Error bounds on the electric field gradient at N5 in phenazine

Phenazine, C₁₂H₈N₂, has the SMILES c1ccc2nc3ccccc3nc2c1, whose order numbers its heavy atoms. It is held planar, with these (y, z) in Å and their images under y → −y and z → −z: C1 (−0.71, −3.57), C3 (1.42, −2.39), C4 (0.72, −1.14), N5 (1.43, 0). Hydrogens lie on the outer bisectors, with C–H = 1.09 Å. Ĥ is the Coulomb Hamiltonian of 8 of its 14 valence π electrons (86 electrons in all are frozen) in 9 orbitals: π₄² π₅² π₆² π₇² of Hartree–Fock (RHF) in 6-31G, and the lowest 5 of the 7 virtual π combinations closest to the STO-3G space. Its rounded integrals define a finite-basis problem, not the continuum one. Energies are in mEh, with totals counted from E(RHF) = −567.751 Eh. The Fock levels are π₄ −437, π₅ −355, π₆ −328, π₇ −292, π₈ 86 (20% each on N12 and N5), π₉ 177, π₁₀ 223, π₁₁ 273 (11% each on N12 and N5) and π₁₂ 300. Percentages are uncertified weights of orbitals on atoms and, below, of vectors in excitations i → a of the RHF determinant (only the largest are listed).

ψ is the lowest of 1368 ¹Ag states (in D₂h), and A is the electric field gradient at N5, Σq(3x² − r²)/r⁵ over all other charges q, about that nucleus, averaged over its D₂h images (in a.u.). Operators are projected on these states. Atomic orbitals are the valence STO-3G functions, projected on all valence π orbitals, inactive ones included, and Löwdin-orthogonalized. Enclose ⟨A⟩ in ψ from the means E, a and standard deviations σ, Δ of Ĥ, A in trial states φ: configuration interaction truncated by excitation rank. A sharp floor under the second level may be used. Bounds are rounded outwards. Widths are taken from the printed bounds; other table entries, intermediate steps and diagnostics use unrounded values.

As an exception, ratios quoted in the text come from the printed numbers. Bounds on sin θ are rounded up, and the worst-case cos θ down.

The one-electron matrix of A has the rounded eigenvalues −1.124, −0.464, 0.002, 0.003, 0.004 (×2), 0.006, 0.011, 0.014, and the nuclei and frozen electrons add 1.413. Filling the unrounded ones from either end with 4 pairs gives A₋ = −1.76 ≤ A ≤ A₊ = 1.49. Shell by shell, RHF gives 1.4130 (nuclei and frozen electrons) − 2×0.0882 (π₄) + 2×0.0053 (π₅) + 2×0.0083 (π₆) − 2×0.2031 (π₇) ≈ 0.86. The determinant's Δ² = 2×0.242² (π₄ → π₈) + 2×0.232² (π₇ → π₁₂) + 2×0.191² (π₄ → π₁₁) + … ≈ 0.546², and its σ² = 218² is 9.4% π₆ π₇ → π₈ π₉, 6.8% π₅ π₆ → π₉ π₁₀ and 6.2% π₅ π₇ → π₁₀ π₁₁. The second ¹Ag level (33% π₄ → π₈), rounded down, is β = 239. A verified Cholesky factorization of Ĥ − β plus a rank-one term proves that only ψ lies below it (this step needs the whole matrix, and is not timed below).

Write ψ = φ cos θ + χ sin θ, with χ ⊥ φ. Any admixture of levels above β adds to the spread of φ's energy, so (Temple, Eckart) tan θ ≤ σ/(β − E), which for CISD is 74.48/(239 + 61.0): at worst, sin θ = 0.2410 and cos θ = 0.9705. If B ⪰ 0 has mean b in φ, Cauchy–Schwarz gives ⟨B⟩ ≥ ⟨ψ|B|φ⟩²/b ≥ (b cos θ − Δ sin θ)²/b for a positive bracket (Weinhold). Here a = 0.837 and Δ = 0.5422. For B = A + 1.76 the bracket is 2.597×0.9705 − 0.5422×0.2410 = 2.390, so ⟨A⟩ ≥ −1.76 + 2.390²/2.597 ≈ 0.43. For B = 1.49 − A the bracket is 0.653×0.9705 − 0.5422×0.2410 = 0.503, so ⟨A⟩ ≤ 1.49 − 0.503²/0.653 ≈ 1.11.

The same steps for each trial state, with the milliseconds taken to find it, give:
φ | dimension | ms | E | σ | a | Δ | sin θ ≤ | lower | upper
RHF | 1 | <0.1 | 0.0 | 218 | 0.857 | 0.546 | 0.674 | −0.83 | 1.48
CISD | 66 | 0.7 | −61.0 | 74.5 | 0.837 | 0.542 | 0.241 | 0.43 | 1.11
CISDT | 276 | 5 | −61.7 | 69.5 | 0.836 | 0.544 | 0.226 | 0.47 | 1.09
CISDTQ | 717 | 53 | −65.3 | 14.3 | 0.834 | 0.543 | 0.0468 | 0.77 | 0.89
CISDTQ5 | 1116 | 150 | −65.3 | 12.1 | 0.834 | 0.543 | 0.0398 | 0.786 | 0.878
CISDTQ56 | 1322 | 270 | −65.4 | 1.24 | 0.8335 | 0.543 | 0.00409 | 0.8289 | 0.8380

The RHF value, 0.85748, is first excluded by CISDTQ56, and that proves that correlation in this space lowers ⟨A⟩ by 0.0194 to 0.0286 a.u. ⟨A⟩ is positive, as CISD is the first to prove. The width at CISDTQ56 is 38% of 0.0240, the distance from RHF's 0.8575 to the uncertified true 0.8335.

Diagonalization (uncertified) gives E₀ = −65.38 and ⟨A⟩ = 0.83346, and locates the slack. For some of the trial states, the table compares the bound on sin θ that an exact E₀ would allow with the true value, and then shows what the error χ is made of and how much it changes ⟨A⟩:
φ | E − E₀ | Eckart's √((E − E₀)/(β − E₀)) | true sin θ | χ | unsigned cosine of χ and (A − a)φ | linear term, sin 2θ ⟨χ, Aφ⟩ | ⟨A⟩ − a
CISD | 4.3 | 0.12 | 0.065 | 71% quadruples | 0.039 | −0.0028 | −0.0040
CISDT | 3.7 | 0.12 | 0.058 | 87% quadruples | 0.032 | −0.0020 | −0.0028
CISDTQ | 0.10 | 0.019 | 0.0074 | 65% 6-fold excitations | 0.014 | −0.00011 | −0.00014
CISDTQ5 | 0.072 | 0.016 | 0.0061 | 96% 6-fold excitations | 0.010 | −6.7×10⁻⁵ | −7.7×10⁻⁵
CISDTQ56 | 0.00054 | 0.0014 | 0.00044 | 67% 8-fold excitations | 0.0019 | −9.3×10⁻⁷ | −1.1×10⁻⁶

At CISDT, the bound on sin θ is 3.9 times the truth: it allows for an error only 304 above E₀, while the root-mean-square excitation is 1200. For CISDT, (A − a)φ is 85% singles and χ mainly quadruples, and taking the two as parallel overstates the linear term 31-fold.

With CISDTQ56's sin θ ≤ 0.00409, other observables are bounded too:
observable | range | RHF | a | Δ | lower | upper
C11–N12 π bond order, ½(u†v + v†u) summed over spin, for their atomic p_x orbitals u and v, averaged over its D₂h images | [0.084, 0.671] | 0.6349 | 0.62804 | 0.0585 | 0.62754 | 0.62852
number of promoted electrons, the total occupation of the orbitals that RHF leaves empty | [0, 8] | 0 | 0.197 | 0.617 | 0.192 | 0.203